Certifying the spin gap of a ring of 11 sites in the Hubbard model

The 11 sites have one orbital each, and the 11 bonds are 1–2–…–11 and 1–11. The Hamiltonian is H = −t Σ hᵢⱼ + U Σ nᵢ↑nᵢ↓, where hᵢⱼ = Σσ (c†ᵢσ cⱼσ + h.c.) hops along a bond. Here t = 1 and U = 8, so energies are in units of t.

For 11 electrons in this finite lattice model, E(S) is the lowest energy with total spin S. Which spin lies lowest, and by how much?

Bounds are rounded outwards (lower ones down, upper ones up). Gaps and percentages come from the rounded numbers.

The one-electron levels are −2, −1.6825 (twice), −0.8308 (twice), 0.2846 (twice), 1.3097 (twice) and 1.9190 (twice), so 11 free electrons leave an open shell, with one in the two orbitals at 0.2846. The odd ring on sites 1, 2, 3, 4, 5, 6, 7, 8, 9, 10 and 11 puts the graph outside Lieb's theorem. The table has the first four of the six possible spins.

S | multiplets | free electrons | E(S) ≤ (Lanczos vector)
1/2 | 104,544 | −13.77 | −3.530
3/2 | 81,675 | −12.65 | −3.189
5/2 | 24,200 | −10.51 | −2.588
7/2 | 2,904 | −7.52 | −1.808

The trial states suggest Δ = E(3/2) − E(1/2) ≈ 0.341, but a positive lower bound on Δ needs a lower bound on E(3/2) above −3.530. We minimize ⟨H⟩ over moments for which ⟨A†B⟩ is a positive semidefinite matrix, and verify the dual solution in interval arithmetic. The sector enters as ⟨A†Z⟩ = 0 for Z = Σnᵢ − 11 and the total Sᶻ − S and S⁺, which annihilate a multiplet's top state. Moments are averaged over the 22 permutations of the sites that preserve H. Rung 0 draws A and B from 1, cᵢσ, nᵢ, nᵢ↑nᵢ↓, cᵢ↑cᵢ↓ and the spins Sᵢ, and each later rung adds a family, all together with adjoints, spin-rotated images and i ↔ j.

rung | added | moments | seconds | E(1/2) ≥ | E(3/2) ≥ | Δ ≥ | Δ ≤
0 | – | 53 and 53 | 0.1 | −13.769 | −12.654 | −9.124 | 10.580
1 | nᵢ↓cᵢ↑ on the 11 sites | 73 and 73 | 0.1 | −4.580 | −4.046 | −0.516 | 1.391
2 | Sᶻᵢcⱼ↑ + S⁻ᵢcⱼ↓ on the 11 bonds | 140 and 140 | 0.2 | −4.067 | −3.639 | −0.109 | 0.878
3 | Sᶻᵢcₖ↑ + S⁻ᵢcₖ↓ on the 11 pairs i, k two bonds apart | 247 and 247 | 0.6 | −3.898 | −3.533 | −0.003 | 0.709
4 | nᵢcⱼ↑ on the 11 bonds | 377 and 377 | 1.8 | −3.891 | −3.516 | 0.014 | 0.702
5 | Sᵢ×Sⱼ on the 11 bonds | 390 and 390 | 1.7 | −3.859 | −3.474 | 0.056 | 0.670
6 | c†c and cc on all 55 pairs (the D, Q and G conditions) | 987 and 987 | 24 | −3.790 | −3.427 | 0.103 | 0.601
7 | three-site density matrices, ρ ⪰ 0 on the 11 connected triples | 1039 and 1039 | 26 | −3.742 | −3.380 | 0.150 | 0.553

Rung 4 is the first to prove Δ > 0, and the last bracket is 118% as wide as the expected gap. For the other spins, rung 1 without the condition on S⁺ gives E(S) ≥ −3.289 for all S ≥ 5/2. So the ground state is a doublet, and these bounds put every other spin at least 0.150 higher. The differences of each rung's two lower bounds, 0.534, 0.428, 0.365, 0.375, 0.385, 0.363 and 0.362 from rung 1 on, are only estimates. At rung 7, a rotation-invariant mixture with only ⟨S²⟩ ≥ 15/4 has 433 moments and gives E(3/2) ≥ −3.633, a loss of 0.253. Keeping Sᶻ = 3/2 but dropping the condition on S⁺ gives −3.381, a loss of 0.001.

Some uncertified moments at rung 7, beside the symmetry-averaged trial states', are:

moment | S = 1/2, optimum | S = 1/2, trial | S = 3/2, optimum | S = 3/2, trial
⟨Sᶻ₁⟩ | 0.045 | 0.045 | 0.136 | 0.136
⟨h₁₂⟩ | 0.647 | 0.608 | 0.586 | 0.550
electrons per orbital at −1.6825 | 1.542 | 1.514 | 1.503 | 1.467
electrons per orbital at −0.8308 | 1.363 | 1.298 | 1.264 | 1.241
electrons per orbital at 0.2846 | 0.859 | 0.892 | 0.913 | 0.918
electrons per orbital at 1.3097 | 0.517 | 0.568 | 0.585 | 0.625
electrons per orbital at 1.9190 | 0.429 | 0.443 | 0.459 | 0.483

For other values of U the first rungs give these lower bounds on Δ.

U | E(1/2) ≤ | E(3/2) ≤ | difference | rung 1 | rung 2 | rung 3 | rung 4 | rung 5 | rung 6 | rung 7
−8 | −45.193 | −39.474 | 5.719 | 3.612 | 4.218 | 4.369 | 4.726 | 4.727 | 5.010 | 5.289
−2 | −19.965 | −18.326 | 1.639 | 0.967 | 1.077 | 1.127 | 1.276 | 1.276 | 1.522 | 1.536
1 | −11.236 | −10.281 | 0.955 | 0.662 | 0.766 | 0.803 | 0.826 | 0.826 | 0.911 | 0.919
2 | −9.119 | −8.301 | 0.818 | 0.167 | 0.431 | 0.476 | 0.516 | 0.516 | 0.658 | 0.683
4 | −6.190 | −5.604 | 0.586 | −0.426 | 0.037 | 0.111 | 0.151 | 0.156 | 0.266 | 0.330
16 | −1.839 | −1.660 | 0.179 | −0.273 | −0.097 | 0.000 | 0.003 | 0.076 | 0.086 | 0.104